Building the Kantorovich potential of four atoms on 7 sites of a diamond lattice

A finite lattice model has four atoms, at most one per site. With coordinates in units of 1/√3, the sites are A (2,3,0), B (3,2,1), C (4,3,2), D (3,0,3), E (1,2,3), F (0,1,4), G (1,0,5). The soft-core pair energy 200/(1 + r⁶/27) is rounded to w = 193, 117, 71, 19, 10, 7, 3 at squared distances r² = 1, 8/3, 11/3, 19/3, 8, 9, 35/3. The mean occupations are ρ = A 0.6, B 0.85, C 0.95, D 0.5, E 0.5, F 0.3, G 0.3. A plan is a mixture of configurations (lists of occupied sites) with these means, and V is the least mean repulsion of any plan. No quantum state with these occupations has less.

The pair energies are
    B   C   D   E   F   G
A 193 117  19  71  10   3
B     193 117 117  19  10
C          71  71  10   7
D             117  71 117
E                 193 117
F                     193

Given any potential u on the sites, call a configuration's repulsion minus its sum of u its net energy. If c is the lowest of the 35 net energies, averaging gives V ≥ c + Σ u_i ρ_i. Start from the Hartree potential Σ_{j≠i} w_ij ρ_j, rounded: u = A 324, B 425, C 310, D 293, E 361, F 222, G 192. The lowest is ACDF, with c = 298 − 324 − 310 − 293 − 222 = −851, so V ≥ −851 + 1301.35 = 450.35.

If every lowest configuration has at most k atoms in a set S, but ρ(S) > k, raising u on S by δ gains δ(ρ(S) − k), until a fuller configuration ties. Each step scans many sets for an S with a large gain. It lists the configurations that are lowest, then one that ties with them soonest and its present net energy. A site written twice counts double, and is raised by 2δ.
1. S = BC has ρ = 1.8 but gets 1 from ACDF. BCEG has 2 there, at 515 − 425 − 310 − 361 − 192 = −773, so δ = 78. Now u = (324, 503, 388, 293, 361, 222, 192), c = −929, V ≥ 512.75.
2. S = ABC has ρ = 2.4 but gets 2 from ACDF, BCEG. ABCF has 3 there, at 542 − 324 − 503 − 388 − 222 = −895, so δ = 34. Now u = (358, 537, 422, 293, 361, 222, 192), c = −997, V ≥ 526.35.
3. S = ABCDE has ρ = 3.4 but gets 3 from ABCF, ACDF, BCEG. ACDE has 4 there, at 466 − 358 − 422 − 293 − 361 = −968, so δ = 29. Now u = (387, 566, 451, 322, 390, 222, 192), c = −1084, V ≥ 537.95.
4. S = ABDG has ρ = 2.25 but gets 2 from ABCF, ACDE, ACDF, BCEG. ABCG has 3 there, at 523 − 387 − 566 − 451 − 192 = −1073, so δ = 11. Now u = (398, 577, 451, 333, 390, 222, 203), c = −1106, V ≥ 540.7.
5. S = BD has ρ = 1.35 but gets 1 from ABCF, ABCG, ACDE, ACDF, BCEG. BCDF has 2 there, at 481 − 577 − 451 − 333 − 222 = −1102, so δ = 4. Now u = (398, 581, 451, 337, 390, 222, 203), c = −1110, V ≥ 542.1.
6. S = ABDEFG has ρ = 3.05 but gets 3 from ABCF, ABCG, ACDE, ACDF, BCDF, BCEG. ABDF has 4 there, at 429 − 398 − 581 − 337 − 222 = −1109, so δ = 1. Now u = (399, 582, 451, 338, 391, 223, 204), c = −1113, V ≥ 542.15.
7. S = ABBCDE has ρ = 4.25 but gets at most 4 from ABCF, ABCG, ABDF, ACDE, ACDF, BCDF, BCEG. ABDE has 5 there, at 634 − 399 − 582 − 338 − 391 = −1076, so δ = 37. Now u = (436, 656, 488, 375, 428, 223, 204), c = −1261, V ≥ 551.4.

The lowest configurations can now be mixed into ρ, and such a plan attains the bound:
probability | configuration | repulsion | sum of u
0.25 | BCDE | 193 + 117 + 117 + 71 + 71 + 117 = 686 | 1947
0.2 | ABCF | 193 + 117 + 10 + 193 + 19 + 10 = 542 | 1803
0.2 | ABCG | 193 + 117 + 3 + 193 + 10 + 7 = 523 | 1784
0.15 | ACDE | 117 + 19 + 71 + 71 + 71 + 117 = 466 | 1727
0.1 | BCEG | 193 + 117 + 10 + 71 + 7 + 117 = 515 | 1776
0.05 | ABDF | 193 + 19 + 10 + 117 + 19 + 71 = 429 | 1690
0.05 | BCDF | 193 + 117 + 19 + 71 + 10 + 71 = 481 | 1742
Hence V = 0.25·686 + 0.2·542 + 0.2·523 + 0.15·466 + 0.1·515 + 0.05·429 + 0.05·481 = 551.4, which is 99.37 below the mean field, Σ_{i<j} w_ij ρ_i ρ_j ≈ 650.77. Relative to that 99.37, the gap was 102% initially, 25% after step 2, 11% after step 4 and 9.3% after step 6.

A state with this density exceeds V by its mean net energy above c. The next configurations are ABCE (15 above), ABCD (16 above), ACDF (37 above), ABEG (48 above), ABDG (49 above) and BCDG (53 above). So any state with this density, quantum or classical, whose repulsion is at most 552.9 has at least 90% of its probability on the eight lowest ones.